Sturm sequences for twelve atoms in a Kerr cavity with eight excitations

A boson a and a spin 6 have H = Ua†²a² + δa†a + g(a†S⁻ + aS⁺), with a†a + Sᶻ = 2. Enclose the two lowest levels E₀ and E₁ for
  (a) U = −2, δ = −1, g = 3
  (b) U = 3, δ = 2, g = 1
  (c) U = −2, δ = 1, g = 3
  (d) U = −1, δ = −1, g = 1

Bounds are rounded outwards (lower ones down, upper ones up), and square roots are rounded up. Percentages come from the rounded numbers as printed, and are rounded up.

(a) In the states with k photons, for k = 0 to 8, H is tridiagonal, and the squared element from k to k + 1 is cₖ = g²(k + 1)(8 − k)(k + 5). The diagonal is d = (0, −1, −6, −15, −28, −45, −66, −91, −120), and c = (360, 756, 1134, 1440, 1620, 1620, 1386, 864). With √c ≤ (19, 27.5, 33.7, 38, 40.3, 40.3, 37.3, 29.4), Gershgorin gives E₀ ≥ −157.7. Gaussian elimination writes H − E as a sum of squares, weighted by the pivots q₀ = d₀ − E and qₖ₊₁ = dₖ₊₁ − E − cₖ/qₖ. By Sylvester's law of inertia, as many are negative as there are levels below E. They are exact fractions, shown rounded:
E | pivots (rounded) | levels below E
−147 | 147.00, 143.55, 135.73, 123.65, 107.35, 86.91, 62.36, 33.77, 1.42 | 0
−146 | 146.00, 142.53, 134.70, 122.58, 106.25, 85.75, 61.11, 32.32, −0.73 | 1
−113 | 113.00, 108.81, 100.05, 86.67, 68.38, 44.31, 10.44, −110.76, 0.80 | 1
−112 | 112.00, 107.79, 98.99, 85.54, 67.17, 42.88, 8.22, −147.59, −2.15 | 2
So −147 < E₀ < −146 and −113 < E₁ < −112. E₁ − E₀ is 34 to within 3.0%.

(b) The diagonal is d = (0, 2, 10, 24, 44, 70, 102, 140, 184), and c = (40, 84, 126, 160, 180, 180, 154, 96). With √c ≤ (6.4, 9.2, 11.3, 12.7, 13.5, 13.5, 12.5, 9.8), Gershgorin gives E₀ ≥ −13.6.
E | pivots (rounded) | levels below E
−8.6 | 8.60, 5.95, 4.48, 4.47, 16.83, 67.90, 107.95, 147.17, 191.95 | 0
−8.5 | 8.50, 5.79, 4.00, 1.02, −104.37, 80.22, 108.26, 147.08, 191.85 | 1
1 | −1.00, 41.00, 6.95, 4.87, 10.17, 51.30, 97.49, 137.42, 182.30 | 1
1.1 | −1.10, 37.26, 6.65, 3.94, 2.30, −9.45, 119.95, 137.62, 182.20 | 2
So −8.6 < E₀ < −8.5 and 1 < E₁ < 1.1. E₁ − E₀ is 9.6 to within 1.1%.

(c) The diagonal is d = (0, 1, −2, −9, −20, −35, −54, −77, −104), and c = (360, 756, 1134, 1440, 1620, 1620, 1386, 864). With √c ≤ (19, 27.5, 33.7, 38, 40.3, 40.3, 37.3, 29.4), Gershgorin gives E₀ ≥ −143.7.
E | pivots (rounded) | levels below E
−132 | 132.00, 130.27, 124.20, 113.87, 99.35, 80.69, 57.92, 31.07, 0.19 | 0
−131 | 131.00, 129.25, 123.15, 112.79, 98.23, 79.51, 56.62, 29.52, −2.27 | 1
−101 | 101.00, 98.44, 91.32, 79.58, 62.91, 40.25, 6.75, −181.38, 1.76 | 1
−100 | 100.00, 97.40, 90.24, 78.43, 61.64, 38.72, 4.16, −310.21, −1.21 | 2
So −132 < E₀ < −131 and −101 < E₁ < −100. E₁ − E₀ is 31 to within 3.3%.

(d) The diagonal is d = (0, −1, −4, −9, −16, −25, −36, −49, −64), and c = (40, 84, 126, 160, 180, 180, 154, 96). With √c ≤ (6.4, 9.2, 11.3, 12.7, 13.5, 13.5, 12.5, 9.8), Gershgorin gives E₀ ≥ −73.8.
E | pivots (rounded) | levels below E
−70.1 | 70.10, 68.53, 64.87, 59.16, 51.40, 41.60, 29.77, 15.93, 0.07 | 0
−70 | 70.00, 68.43, 64.77, 59.05, 51.29, 41.49, 29.66, 15.81, −0.07 | 1
−54.1 | 54.10, 52.36, 48.50, 42.50, 34.34, 23.86, 10.56, −9.49, 0.22 | 1
−54 | 54.00, 52.26, 48.39, 42.40, 34.23, 23.74, 10.42, −9.78, −0.19 | 2
So −70.1 < E₀ < −70 and −54.1 < E₁ < −54. E₁ − E₀ is 16 to within 0.7%.